Quantum bond vibrations in an acyclic C₁₃H₁₅⁺ skeleton

In a Su–Schrieffer–Heeger model without Coulomb terms, 12 π electrons in all, each of spin ½, move on 13 carbon atoms, bonded along 1–2–3–4–5–6–7–8–9, 3–13, 4–12, 5–11, 6–10. The one-electron matrix h has −t on each of the 12 bonds, and each t is the coordinate of its own untruncated oscillator, with the potential (t − 1)²/κ and the quantum ω. In units of an unstrained bond's hopping, κ = 0.5 and ω = 0.05. Enclose the ground energy E, counted from the free oscillators' zero-point energy.

Bounds are rounded outwards (lower ones down, upper ones up), and both terms of a bond's energy are rounded so as to lower it. The tables' gaps come from the printed numbers.

At t = 1, det(x + h) = x(x − 1)(x + 1)(x¹⁰ − 11x⁸ + 40x⁶ − 55x⁴ + 24x² − 3). The occupied Hückel levels are −2.252, −1.836, −1.384, −1.000, −0.650, −0.465, which before rounding give −15.177. A Lewis structure that doubles 1–2, 3–13, 4–12, 5–11, 6–10, 8–9, at t = 1.5, gives E ≤ −6·2.5 = −15.

At any geometry the electrons' energy is at least −tr|X| − μ, with X = h − μ, and tr|X| ≤ tr(A + XA⁻¹X)/2 for every matrix A > 0. That is quadratic in the t's, so H lies above a set of softened harmonic oscillators. For μ = 0 and a diagonal A, each atom adds −A/2. A bond gains −ct², with c the mean of 1/A on its two atoms, and its ground energy is −c/(1 − κc) + (ω/2)(√(1 − κc) − 1).
A = 1.9, as in McClelland's bound, gives E ≥ −13·0.95 − 12(0.7143 + 0.0036) = −20.9648. Better, take A = 1.4 on the six atoms with one bond, 1.9 on the three atoms with two bonds and 2.3 on the four atoms with three bonds:
two bonds of type 1–2: c = 165/266, 1 − κc = 367/532, energy −0.8992 − 0.0043
four bonds of type 1–3: c = 185/322, 1 − κc = 459/644, energy −0.8062 − 0.0039
one bond of type 2–2: c = 10/19, 1 − κc = 14/19, energy −0.7143 − 0.0036
two bonds of type 2–3: c = 210/437, 1 − κc = 332/437, energy −0.6326 − 0.0033
three bonds of type 3–3: c = 10/23, 1 − κc = 18/23, energy −0.5556 − 0.0029
So E ≥ −(6·1.4 + 3·1.9 + 4·2.3)/2 − 2·0.9035 − 4·0.8101 − 1·0.7179 − 2·0.6359 − 3·0.5585 = −20.3626.

From above, relaxing the bonds to t = 1 + κp, with p the bond order, moves the levels to −2.84, −2.39, −1.88, −1.42, −1.00, −0.76, at an elastic cost of 2.729. From the unrounded levels, that determinant gives E ≤ −17.864, and mixing in states with one phonon and one electron–hole pair gives E ≤ −17.878 (30 ms). The unrounded levels' HOMO–LUMO gap goes from 0.465 to 0.759. The tables give upper minus lower bound relative to the upper bound's gain over Hückel, here 2.701. The choice A = |X|, with μ at the Fermi level, makes the inequality exact at one geometry. At the relaxed one its diagonal is 1.37, 1.78, 2.06, 2.04, 2.04, 2.09, 1.54, 1.85, 1.24, 1.17, 1.27, 1.26, 1.25. The first two rows are worked above, and each later bound is a separate certificate with a full matrix A.
A | E ≥ | gap
a number | −20.9648 | 114%
by number of bonds | −20.3626 | 92%
|X| with every t ≈ 1.32 | −18.336 | 17%
|X| at the relaxed geometry | −17.941 | 2.3%
optimized (40 ms) | −17.940 | 2.3%

At the relaxed geometry the comparison potential touches the true one and is convex, so for classical nuclei that geometry is the global minimum (to 10⁻⁶ in energy). The optimized A leaves frequencies of 0.56, 0.59, 0.67, 0.69, 0.72, 0.75, 0.79, 0.83, 0.85, 0.85, 0.87, 0.88 times ω. Against the determinant it loses 0.076, 1.2% of that in the potential's minimum and 98.8% in zero-point energy, while the phonon admixture gains 0.014. Uncertified:
bonds | Hückel p | relaxed t | mean t in the lower bound
1–2 | 0.91 | 1.47 | 1.46
2–3 | 0.41 | 1.18 | 1.18
3–4, 4–5 | 0.38 | 1.17 | 1.17
3–13 | 0.83 | 1.44 | 1.43
4–12 | 0.84 | 1.44 | 1.43
5–6 | 0.37 | 1.16 | 1.16
5–11 | 0.84 | 1.44 | 1.44
6–7 | 0.54 | 1.26 | 1.26
6–10 | 0.73 | 1.38 | 1.38
7–8 | 0.59 | 1.28 | 1.28
8–9 | 0.78 | 1.40 | 1.40

one change | range of relaxed t | E ≥, relaxed A | E ≥, optimized A | E ≤ | gap
ω = 0.03 | as above | −17.911 | −17.910 | −17.872 | 1.4%
ω = 0.3 | as above | −18.320 | −18.292 | −17.938 | 13%
ω = 0.5 | as above | −18.623 | −18.555 | −17.978 | 21%
ω = 1 | as above | −19.381 | −19.167 | −18.058 | 38%
κ = 0.1 | 1.04 to 1.09 | −15.725 | −15.725 | −15.710 | 2.8%
κ = 0.2 | 1.07 to 1.18 | −16.276 | −16.276 | −16.247 | 2.7%
κ = 0.3 | 1.10 to 1.28 | −16.829 | −16.828 | −16.788 | 2.5%
κ = 1.2 | 1.32 to 2.15 | unstable | −21.896 | −21.769 | 1.9%
κ = 1.5 | 1.38 to 2.44 | unstable | −23.628 | −23.465 | 2.0%